One electron on the bare nuclei of C₄H₂O₂ (SMILES C#CC(=O)C=O)

The 8 nuclei of C₄H₂O₂ are fixed by this idealized Z-matrix, in bohr and degrees:
C1
C2 C1 2.25
C3 C2 2.75 C1 180
O4 C3 2.3 C2 120
C5 C3 2.85 C2 122 O4 180
O6 C5 2.3 C3 122 C2 0
H7 C1 2 C2 180
H8 C5 2.1 C3 114 C2 180
One nonrelativistic electron in ℝ³ has H = −½Δ − Σ Zᵢ/rᵢ in atomic units. We enclose the deepest levels of this ion, C₄H₂O₂⁴¹⁺.

Bounds are rounded outwards (lower ones down, upper ones up). Percentages come from the printed numbers.

Near a nucleus Z, the other 7 attract by Φ + U₁ + U₂ + …, where the multipole Uₗ has the angular mean square (Mₗrˡ)²/(2l+1), so M₁ is the field. Its 1s level should be near e = −Z²/2 − Φ. Distances are shown rounded, but all sums use them unrounded.
C1: Φ = 6/2.25 + 6/5 + 8/6.46 + 6/6.94 + 8/7.10 + 1/2 + 1/8.85 ≈ 7.708, so e ≈ −25.708. The fields, 1.2 from C2, 0.25 from H7, 0.24 from C3, 0.19 from O4 and 3 more, combine to M₁ = 1.61; M₂ = 0.750 and M₃ = 0.186.
C2: Φ = 6/2.25 + 6/2.75 + 8/4.38 + 6/4.90 + 8/5.54 + 1/4.25 + 1/6.69 ≈ 9.729, so e ≈ −27.729. The fields, 1.2 from C1, 0.79 from C3, 0.42 from O4, 0.26 from O6 and 3 more, combine to M₁ = 0.351; M₂ = 0.932 and M₃ = 0.124.
C3: Φ = 6/5 + 6/2.75 + 8/2.3 + 6/2.85 + 8/4.51 + 1/7 + 1/4.17 ≈ 11.121, so e ≈ −29.121. The fields, 1.5 from O4, 0.79 from C2, 0.74 from C5, 0.39 from O6 and 3 more, combine to M₁ = 0.323; M₂ = 0.745 and M₃ = 0.407.
O4: Φ = 6/6.46 + 6/4.38 + 6/2.3 + 6/4.42 + 8/6.51 + 1/8.39 + 1/4.79 ≈ 7.821, so e ≈ −39.821. The fields, 1.1 from C3, 0.31 from C2, 0.31 from C5, 0.19 from O6 and 3 more, combine to M₁ = 1.96; M₂ = 0.599 and M₃ = 0.223.
C5: Φ = 6/6.94 + 6/4.90 + 6/2.85 + 8/4.42 + 8/2.3 + 1/8.85 + 1/2.1 ≈ 10.070, so e ≈ −28.070. The fields, 1.5 from O6, 0.74 from C3, 0.41 from O4, 0.25 from C2 and 3 more, combine to M₁ = 1.22; M₂ = 0.748 and M₃ = 0.360.
O6: Φ = 6/7.10 + 6/5.54 + 6/4.51 + 8/6.51 + 6/2.3 + 1/8.74 + 1/3.89 ≈ 7.468, so e ≈ −39.468. The fields, 1.1 from C5, 0.29 from C3, 0.20 from C2, 0.19 from O4 and 3 more, combine to M₁ = 1.81; M₂ = 0.563 and M₃ = 0.220.

Cutting space into disjoint balls and their exterior, with Neumann conditions, lowers every level. For a nucleus alone in a ball of radius d, the slopes of hydrogen's regular s and p solutions at Zd give floors, in units of Z²: O (d = 1) has its first two levels above −0.501×64 and −0.159×64; C (d = 0.9) has its first two levels above −0.504×36 and −0.183×36; H (d = 0.6) has no level under −2.557. In C3's ball the others attract by at most Σ Z/(distance − 0.9) ≈ 6/4.1 + 6/1.85 + 8/1.4 + 6/1.95 + 8/3.61 + 1/6.1 + 1/3.27, which rounds up to 16.2. The exterior's potential is harmonic, so it is lowest on some ball's surface. For each ball, here are that attraction, the floors under its first two levels, and the floor under the potential on its surface.
ball | others | first | second | surface
C1 | 10.7 | −28.9 | −17.3 | −17.4
C2 | 13.7 | −31.9 | −20.3 | −20.4
C3 | 16.2 | −34.4 | −22.8 | −22.9
O4 | 11.1 | −43.2 | −21.3 | −19.1
C5 | 14.6 | −32.8 | −21.2 | −21.3
O6 | 10.6 | −42.7 | −20.8 | −18.6
H8 (the worst H) | 11.9 | −14.5 | – | −13.6
So at most 6 levels lie under ρ = −22.9, set by C3's surface, and the ground energy is at least −43.2, against −882 for the united atom.

With that count, Temple's lower bound lies about σ²/(−22.9 − e) under the energy of a trial function with variance σ². A plain 1s has σ² ≈ M₁²/Z² + 9M₂²/2Z⁴ + 45M₃²/Z⁶. The factor 1 + Σ Uₗ(1/(lZ²) + r/((l+1)Z)), over l ≤ L, cancels those multipoles and gains about 9M₁²/4Z⁴ + 15M₂²/2Z⁶ + 525M₃²/8Z⁸.
C1: σ² ≈ 1.61²/36 + 0.750²/288 + 0.186²/1037 ≈ 0.074, and with every remainder bounded it is at most 0.075, costing 0.075/2.81 = 0.027. Polarizing gains 0.0045 + 9.0×10⁻⁵ + 1.4×10⁻⁶, and leaves σ² ≤ 0.0031, 0.00034, 0.00027 for L = 1, 2, 3.
C2: σ² ≈ 0.351²/36 + 0.932²/288 + 0.124²/1037 ≈ 0.0065, and with every remainder bounded it is at most 0.0066, costing 0.0066/4.83 = 0.0014. Polarizing gains 0.00021 + 0.00014 + 6.0×10⁻⁷, and leaves σ² ≤ 0.0032, 4.0×10⁻⁵, 3.0×10⁻⁵ for L = 1, 2, 3.
C3: σ² ≈ 0.323²/36 + 0.745²/288 + 0.407²/1037 ≈ 0.0050, and with every remainder bounded it is at most 0.0052, costing 0.0052/6.22 = 0.00084. Polarizing gains 0.00018 + 8.9×10⁻⁵ + 6.5×10⁻⁶, and leaves σ² ≤ 0.0023, 0.00023, 2.8×10⁻⁵ for L = 1, 2, 3.
O4: σ² ≈ 1.96²/64 + 0.599²/910 + 0.223²/5825 ≈ 0.060, and with every remainder bounded it is at most 0.061, costing 0.061/16.9 = 0.0036. Polarizing gains 0.0021 + 1.0×10⁻⁵ + 1.9×10⁻⁷, and leaves σ² ≤ 0.00060, 5.0×10⁻⁵, 3.7×10⁻⁵ for L = 1, 2, 3.
C5: σ² ≈ 1.22²/36 + 0.748²/288 + 0.360²/1037 ≈ 0.043, and with every remainder bounded it is at most 0.044, costing 0.044/5.17 = 0.0085. Polarizing gains 0.0026 + 9.0×10⁻⁵ + 5.1×10⁻⁶, and leaves σ² ≤ 0.0023, 0.00028, 0.00010 for L = 1, 2, 3.
O6: σ² ≈ 1.81²/64 + 0.563²/910 + 0.220²/5825 ≈ 0.052, and with every remainder bounded it is at most 0.052, costing 0.052/16.6 = 0.0031. Polarizing gains 0.0018 + 9.1×10⁻⁶ + 1.9×10⁻⁷, and leaves σ² ≤ 0.00050, 3.9×10⁻⁵, 2.7×10⁻⁵ for L = 1, 2, 3.

Lehmann's method treats the 6 functions together: if (H−λ)(H−ρ) is negative on the span of m of them, m levels lie between λ and ρ. Terms between sites are bounded by Cauchy–Schwarz. This and Ritz's upper bounds take 0.7 s of interval arithmetic. The table has each level's enclosure without polarization, its widths before rounding as L grows, and the best enclosure.
level | near | L=0 | widths at L=1, 2, 3 | best | width/Φ
1 | O4 | [−39.8243, −39.8206] | 3×10⁻⁵, 3×10⁻⁶, 2×10⁻⁶ | [−39.822827, −39.822824] | 4×10⁻⁵%
2 | O6 | [−39.4710, −39.4678] | 3×10⁻⁵, 2×10⁻⁶, 1×10⁻⁶ | [−39.469678, −39.469675] | 4×10⁻⁵%
3 | C3 | [−29.12174, −29.12090] | 0.0004, 4×10⁻⁵, 6×10⁻⁶ | [−29.121189, −29.121182] | 6×10⁻⁵%
4 | C5 | [−28.0788, −28.0702] | 0.0004, 5×10⁻⁵, 2×10⁻⁵ | [−28.07293, −28.07290] | 0.0003%
5 | C2 | [−27.7308, −27.7293] | 0.0007, 1×10⁻⁵, 8×10⁻⁶ | [−27.729714, −27.729705] | 9×10⁻⁵%
6 | C1 | [−25.735, −25.708] | 0.001, 0.0001, 0.0001 | [−25.71306, −25.71295] | 0.001%

The O levels spread over at least 0.353, from O4 up to O6. The C levels spread over at least 3.40, from C3 up to C1. To more digits C1's e is in [−25.7083002, −25.7083001], so level 6 lies between 0.00464 and 0.00476 below it. The balls' −43.2 was 8.5% too low.